Jaynes–Cummings–Hubbard model on the face-centred cubic lattice at filling 1

Each site of the infinite face-centred cubic lattice holds any number of photons a, and one two-level atom with lowering operator σ, so that n = a†a + σ†σ counts excitations. A site has 12 neighbours.
H = −Σ_⟨ij⟩ K_ij + Σ u_i, with K_ij = a_i†a_j + h.c. and u = −200(a†σ + σ†a).
Bound e, the lowest energy per site at mean density ⟨n⟩ = 1.

Bounds and percentage ranges are rounded outwards (lower ends down, upper ends up). Gaps and other percentages come from the printed numbers.

Anderson's bound writes H as a sum of overlapping cluster Hamiltonians h, each at least its lowest level. A chemical potential handles the density: replacing u by v = u + 100n shifts e by 100. Each h conserves N = Σ n, so small N can be diagonalized (levels at or near the minimum are rounded down, to certified floors). For the tail of large N, h is bounded by a sum of one-site floors, since ±K_ij ≤ n_i + n_j, and a tangent to the lower polariton, −200√n, gives u ≥ −150 − (200/3)n.
A bond has h = −K₁₂ + (1/12)(v₁ + v₂). On |σ, σ⟩, |a, σ⟩, |a, a⟩, |aσ, 0⟩, |a², 0⟩ (symmetrized) it is [50/3, −(50/3)√2, 0, 0, 0; −(50/3)√2, 50/3, −(50/3)√2, −1, 0; 0, −(50/3)√2, 50/3, 0, −2; 0, −1, 0, 50/3, −(50/3)√2; 0, 0, −2, −(50/3)√2, 50/3]. For N = 0…4 the lowest levels are 0, −8.841, −16.815, −16.795, −15.855. For whole n the floor is (16/9)n − 12.5 ≥ 1.7n − 12.5 on each end, so h ≥ 1.7N − 25, which is at least −16.5 from N = 5 on. So e ≥ −100 + 6 × (−16.815) ≥ −200.890.

Trial states bound e from above. The best Gutzwiller product of one-site states that was found has n = 1. On-site energy −200 and hopping 0 give e ≤ −200.000. Products of clusters of 2 sites, holding 1/12 of the bonds, give −200.006. Those of 3 sites, holding 1/6 of the bonds, give −200.012. Those of 4 sites, holding 1/4 of the bonds, give −200.019. A pair gas starts from n = 1 everywhere, each site in its lowest state, with energy −200. Exciting a bond to the normalized first-order correction to its two sites costs Δ = 117.6, with matrix element τ = 1.213. Let ψ be the square root of a distribution that excites disjoint bonds with weight y² each, y = 0.01. As ψ ≥ 0 and no off-diagonal element of H is positive, other hops can be dropped, and a bond that is excited with probability w adds at most w(Δ − 2τ/y). The monomer–dimer recursion gives w ≥ 0.00009977. With 6 bonds per site that adds at most −0.074, so e ≤ −200.074.

In the table, a cluster's bonds first have equal weights within a class, each with its share of its ends. Then each u, n and bond gets its own weight. The chemical potential is optimized for every entry. Sectors up to the listed N are certified one by one, on symmetric states, which hold the lowest level by Perron–Frobenius. A 4-clique is four mutually bonded sites, and also counts as two triangles on one bond. An asterisk means that the tail's floor is reached, so a higher N could do better. Gaps from the reweighted bounds to −200.074 are relative to T = 0.145, the size of the retained hopping energy in the pair gas.
clusters | sites | N ≤ | states in the largest sector | e ≥ (equal) | e ≥ (reweighted) | gap | seconds
bonds | 2 | 18 | 37 | −200.890 | −200.890 | 563% | 0.06
pairs of adjacent bonds | 3 | 16 | 529 | −200.604 | −200.503* | 296% | 1
triangles | 3 | 8 | 51 | −200.497 | −200.497 | 292% | 0.08
4-cliques | 4 | 10 | 171 | −200.345 | −200.345 | 187% | 0.1
two triangles on one bond | 4, 4, 4 | 10 | 786 | −200.372 | −200.350* | 190% | 3

At the optimum the 4-site cluster has N = 4. Thus −200.345 ≤ e ≤ −200.074, and the Gutzwiller bound is too high by 51% to 238% of T.

With the hopping scaled by s, using reweighted 4-cliques (the Gutzwiller bound stays at −200):
s | e ≥
1/4 | −200.020
1/2 | −200.081
3/4 | −200.188
5/4 | −200.559
3/2 | −200.835
2 | −201.594
As e is concave in s, the true hopping energy at s = 1 is at least (−201.594 + 200.074)/1 = −1.52 and at most (−200.074 + 200.02)/0.75 = −0.072.